An image state above a dielectric film in a pressing field

A film of thickness d = 50 and permittivity 2 lies on a metal, so v = (1/12)/z + (2/9)Σ (−1/3)ⁿ⁻¹/(z + 50n) over n ≥ 1. In atomic units H = −½ d²/dz² + V on the continuum z > 0, with a hard wall at 0 and V = −v + 0.0002z. Enclose E, the third level.

Bounds are rounded outwards (lower ones down, upper ones up), and coefficients so as to raise the parabola. Gaps and percentages come from the printed numbers.

Near 0, v ≈ (1/12)/z + 0.003836, and far out v ≈ 0.25/z − 6.25/z². Since V ≥ −0.25/z, the Coulomb level with two nodes, n = 3, gives E ≥ −0.25²/(2·3²) = −1/288. V is concave in z², so it lies below the parabola 0.000017 + 0.000002598z² that touches at z = 49. Its frequency is ω = √0.000005196, so E ≤ 0.000017 + 5.5ω ≤ 0.012555.

Some values, each from the unrounded v:
z | z·v | V | parabola
1 | 0.0871 | −0.0869 | 1.96e-5
4 | 0.0975 | −0.0236 | 5.86e-5
10 | 0.115 | −0.00949 | 2.77e-4
20 | 0.137 | −0.00284 | 0.00106
30 | 0.153 | 9.05e-4 | 0.00236
40 | 0.165 | 0.00387 | 0.00417
70 | 0.189 | 0.0113 | 0.0127
100 | 0.202 | 0.0180 | 0.0260
200 | 0.223 | 0.0389 | 0.104

Temple's E ≥ ⟨H⟩ − variance/(ρ − ⟨H⟩) needs a floor ρ under all but three levels. Counting nodes in a staircase below V gives ρ = 0.01377.

Lehmann's and Ritz's bounds from z (1 + (α − 1/12)z)exp(−αz), with a geometric sequence of α chosen afresh in each row. The moments (uncertified) are Ritz's, and the variance is that of the mixture with the highest Temple bound. Gaps are relative to the last ⟨v⟩.
functions | first α | ratio | ⟨z⟩ | ⟨v⟩ | variance | lower | upper | gap/⟨v⟩ | seconds, given the α
3 | 0.046 | 1.5 | 60.0 | 0.00633 | 6.8e-6 | 0.0085 | 0.0113 | 0.52 | 0.04
4 | 0.1 | 1.2 | 47.9 | 0.00519 | 2.0e-6 | 0.00954 | 0.01008 | 0.10 | 0.03
5 | 0.08 | 1.2 | 43.6 | 0.00552 | 1.5e-6 | 0.00961 | 0.00990 | 0.054 | 0.03
7 | 0.09 | 1.2 | 44.1 | 0.00540 | 1.8e-7 | 0.009824 | 0.009849 | 0.0046 | 0.03
10 | 0.08 | 1.2 | 43.8 | 0.00541 | 6.0e-9 | 0.0098369 | 0.0098383 | 2.6e-4 | 0.06
14 | 0.08 | 1.2 | 43.8 | 0.00541 | 4.8e-9 | 0.00983773 | 0.00983821 | 8.9e-5 | 0.06
19 | 0.04 | 1.2 | 43.8 | 0.00541 | 8.6e-11 | 0.009838095 | 0.009838116 | 3.9e-6 | 0.09

So 0.009838095 ≤ E ≤ 0.009838116. Half of the variance comes from z < 81 with three functions, and from z < 57 with 19. Relative to ⟨v⟩, the earlier lower bound falls short of the best upper one by 246% (Coulomb).

Varying the pressing field:
the pressing field | parabola | lower | upper
0.00007 | 0.005271 | 0.0034265 | 0.0034267
0.00014 | 0.009452 | 0.0070875 | 0.0070876
0.0002 | 0.012555 | 0.0098380 | 0.0098382
0.00028 | 0.016288 | 0.0131706 | 0.0131709
0.00056 | 0.02739 | 0.0231542 | 0.0231547